A correlation in the repulsive lattice gas on the triangle-centred kagome lattice

The infinite triangle-centred kagome lattice has sites A to E in each cell (x,y). The bonds are A–B, A–C(−1,0), A–E(0,−1), B–C, B–C(−1,0), B–D, B–E, B–E(0,−1), C–D, C–E, C–E(1,−1), D–E and their translates, where a bare letter means cell 0. Each site holds n = 0 or 1 particles. The Boltzmann weight has a factor (2/3)^(nᵢnⱼ) for each bond and 6^nᵢ for each site. Bound ⟨nᵢnⱼ⟩ on sites B and C(−1,0), averaged over the lattice's symmetries, in any periodic Gibbs state.

Bounds are rounded outwards (lower ones down, upper ones up), and the gaps between them come from the printed numbers.

Averaging over lattice symmetries keeps a state Gibbs. In a Gibbs state any finite set of free sites has Boltzmann probabilities given its boundary (the Dobrushin–Lanford–Ruelle equations), but the boundary's distribution is unknown. So any quantity's average lies between its least and greatest conditional mean, and terms that average to zero by symmetry may be added to it first. The tables give these conditional means, with one boundary state for each distinct row of means, and in each ⟨X⟩ is the wanted average.

Let site 0 = B be free, with the boundary 1 = A, 2 = C, 3 = C(−1,0), 4 = D, 5 = E, 6 = E(0,−1). Take X = (n₀n₂ + n₀n₃ + n₀n₅ + n₀n₆)/4, Y = n₀, V = (n₂ + n₃ + n₅ + n₆)/4 and W = (n₂n₅ + n₃n₆)/2. By symmetry ⟨Y⟩ = ⟨V⟩ and ⟨X⟩ = ⟨W⟩.
boundary | odds 0:1 | X | Y | V | W | X + (22/67)(Y − V) − (13/77)(X − W) | X + (1/3)(Y − V)
000000 | 1:6 | 0 | 6/7 | 0 | 0 | 0.281 | 0.286
000001 | 1:4 | 1/5 | 4/5 | 1/4 | 0 | 0.347 | 0.383
000011 | 3:8 | 4/11 | 8/11 | 1/2 | 0 | 0.377 | 0.439
000100 | 1:4 | 0 | 4/5 | 0 | 0 | 0.263 | 0.267
000101 | 3:8 | 2/11 | 8/11 | 1/4 | 0 | 0.308 | 0.341
000111 | 9:16 | 8/25 | 16/25 | 1/2 | 0 | 0.312 | 0.367
001001 | 3:8 | 4/11 | 8/11 | 1/2 | 1/2 | 0.461 | 0.439
001011 | 9:16 | 12/25 | 16/25 | 3/4 | 1/2 | 0.447 | 133/300
001101 | 9:16 | 8/25 | 16/25 | 1/2 | 1/2 | 0.396 | 0.367
001111 | 27:32 | 24/59 | 32/59 | 3/4 | 1/2 | 0.354 | 0.338
011011 | 27:32 | 32/59 | 32/59 | 1 | 1 | 0.469 | 0.390
011111 | 81:64 | 64/145 | 64/145 | 1 | 1 | 0.352 | 0.255
100100 | 3:8 | 0 | 8/11 | 0 | 0 | 16/67 | 0.242
100101 | 9:16 | 4/25 | 16/25 | 1/4 | 0 | 0.261 | 0.290
100111 | 27:32 | 16/59 | 32/59 | 1/2 | 0 | 0.239 | 0.285
101101 | 27:32 | 16/59 | 32/59 | 1/2 | 1/2 | 0.324 | 0.285
101111 | 81:64 | 48/145 | 64/145 | 3/4 | 1/2 | 0.258 | 0.228
111111 | 243:128 | 128/371 | 128/371 | 1 | 1 | 0.241 | 0.127
X + (22/67)(Y − V) − (13/77)(X − W) is least at 100100, so ⟨X⟩ ≥ 16/67. X + (1/3)(Y − V) is greatest at 001011, so ⟨X⟩ ≤ 133/300.

Let sites 0 = A and 1 = B be free, with the boundary 2 = C(−1,0), 3 = E(0,−1), 4 = C, 5 = D, 6 = E. Take X = (n₁n₂ + n₁n₃)/2, Y = n₀n₁, V = (n₀n₂ + n₀n₃)/2 and W = (n₁n₄ + n₁n₆ + n₂n₃ + n₄n₆)/4. By symmetry ⟨Y⟩ = ⟨V⟩ and ⟨X⟩ = ⟨W⟩.
boundary | odds 00:01:10:11 | X | Y | V | W | X + (7/16)(Y − V) − (4/15)(X − W) | X + (9/23)(Y − V) − (7/19)(X − W)
00000 | 1:6:6:24 | 0 | 24/37 | 0 | 0 | 0.284 | 0.254
00001 | 1:4:6:16 | 0 | 16/27 | 0 | 5/27 | 0.309 | 0.300
00010 | 1:4:6:16 | 0 | 16/27 | 0 | 0 | 0.259 | 0.232
00011 | 3:8:18:32 | 0 | 32/61 | 0 | 10/61 | 0.273 | 0.266
00101 | 3:8:18:32 | 0 | 32/61 | 0 | 141/244 | 0.384 | 0.418
00111 | 9:16:54:64 | 0 | 64/143 | 0 | 303/572 | 0.337 | 0.370
01000 | 3:12:12:32 | 22/59 | 32/59 | 22/59 | 0 | 0.348 | 0.302
01001 | 9:24:36:64 | 44/133 | 64/133 | 50/133 | 22/133 | 0.333 | 0.311
01010 | 9:24:36:64 | 44/133 | 64/133 | 50/133 | 0 | 0.289 | 0.250
01011 | 27:48:108:128 | 88/311 | 128/311 | 118/311 | 44/311 | 0.259 | 0.243
01101 | 27:48:108:128 | 88/311 | 128/311 | 118/311 | 0.533 | 0.364 | 0.388
01111 | 81:96:324:256 | 176/757 | 256/757 | 290/757 | 0.4825 | 0.280 | 0.307
11000 | 27:72:72:128 | 200/299 | 128/299 | 200/299 | 1/4 | 0.452 | 0.42034
11001 | 81:144:216:256 | 400/697 | 256/697 | 472/697 | 0.393 | 0.390 | 0.386
11010 | 81:144:216:256 | 400/697 | 256/697 | 472/697 | 1/4 | 0.352 | 0.333
11011 | 243:288:648:512 | 0.47309 | 0.30278 | 0.68598 | 0.36827 | 0.277 | 0.285
11101 | 243:288:648:512 | 0.473 | 0.303 | 0.686 | 0.737 | 0.376 | 0.420
11111 | 729:576:1944:1024 | 0.3744 | 0.2396 | 0.6946 | 0.6872 | 0.2588 | 0.312
X + (7/16)(Y − V) − (4/15)(X − W) is least at 11111, so ⟨X⟩ ≥ 0.2588. X + (9/23)(Y − V) − (7/19)(X − W) is greatest at 11000, so ⟨X⟩ ≤ 0.4204.

Let sites 0 = A, 1 = B and 2 = D be free, with the boundary 3 = C(−1,0), 4 = E(0,−1), 5 = C, 6 = E. Take X = (n₁n₃ + n₁n₄ + n₁n₅ + n₁n₆)/4, Y = (n₀n₁ + n₁n₂)/2, V = (n₀n₃ + n₀n₄ + n₂n₅ + n₂n₆)/4 and W = (n₃n₄ + n₅n₆)/2. By symmetry ⟨Y⟩ = ⟨V⟩ and ⟨X⟩ = ⟨W⟩.
boundary | X | Y | V | W | X + (13/28)(Y − V) − (5/39)(X − W) | X + (9/32)(Y − V) + (1/43)(X − W)
0000 | 0 | 120/199 | 0 | 0 | 390/1393 | 0.170
0001 | 11/65 | 168/325 | 61/325 | 0 | 0.300 | 0.266
0011 | 0.295 | 0.425 | 0.338 | 1/2 | 0.362 | 0.315
0101 | 0.2946 | 0.4285 | 0.3786 | 0 | 0.280 | 0.3155
0111 | 60/161 | 0.340 | 429/805 | 1/2 | 0.299 | 0.315
1111 | 0.405 | 0.259 | 0.692 | 1 | 0.280 | 0.269
X + (13/28)(Y − V) − (5/39)(X − W) is least at 0000, so ⟨X⟩ ≥ 390/1393. X + (9/32)(Y − V) + (1/43)(X − W) is greatest at 0101, so ⟨X⟩ ≤ 0.3155.

Using every such identity gives a linear program for the boundary states' probabilities. Each row below adds one set of free sites, which replaces any that it contains. Gaps are relative to |⟨nᵢnⱼ⟩|, which is 0.298 at the last row's midpoint.
region added | unknowns | ⟨nᵢnⱼ⟩ ≥ | ⟨nᵢnⱼ⟩ ≤ | gap | time
each single site | 28 | 0.280 | 0.323 | 14% | <0.01 s
A, B | 20 | 0.280 | 0.316 | 12% | <0.01 s
C(−1,0), B | 164 | 0.2946 | 0.3012 | 2.2% | 0.02 s
A, B, D | 151 | 0.2946 | 0.3012 | 2.2% | 0.02 s
C(−1,0), A, B | 79 | 0.2946 | 0.3012 | 2.2% | 0.01 s
A, B, C, A(1,0) | 119 | 0.2953 | 0.3012 | 2.0% | 0.03 s
A, B, C, D, A(1,0) | 20 | 0.2953 | 0.3012 | 2.0% | <0.01 s
A, B, C, E, A(1,0), A(0,1) | 52 | 0.2964 | 0.3012 | 1.6% | 0.02 s
A, B, C, D, E, A(1,0), A(0,1) | 16 | 0.2964 | 0.3012 | 1.6% | 0.01 s
A, B, C, D, E, A(1,0), A(0,1), B(0,1) | 256 | 0.29756 | 0.29807 | 0.17% | 0.9 s

In row 9, the range is [0.2264, 0.4051] from one region and its own symmetries alone, [0.2964, 0.3013] with identities between single sites and [0.2964, 0.3012] with those between pairs. With the weight (2/3)^(nᵢnⱼ) changed to w^(nᵢnⱼ), row 9 gives [0.0614, 0.0683] at w = 1/3, [0.1459, 0.1536] at w = 1/2, [0.4697, 0.4711] at w = 4/5 and [0.5761, 0.5765] at w = 7/8.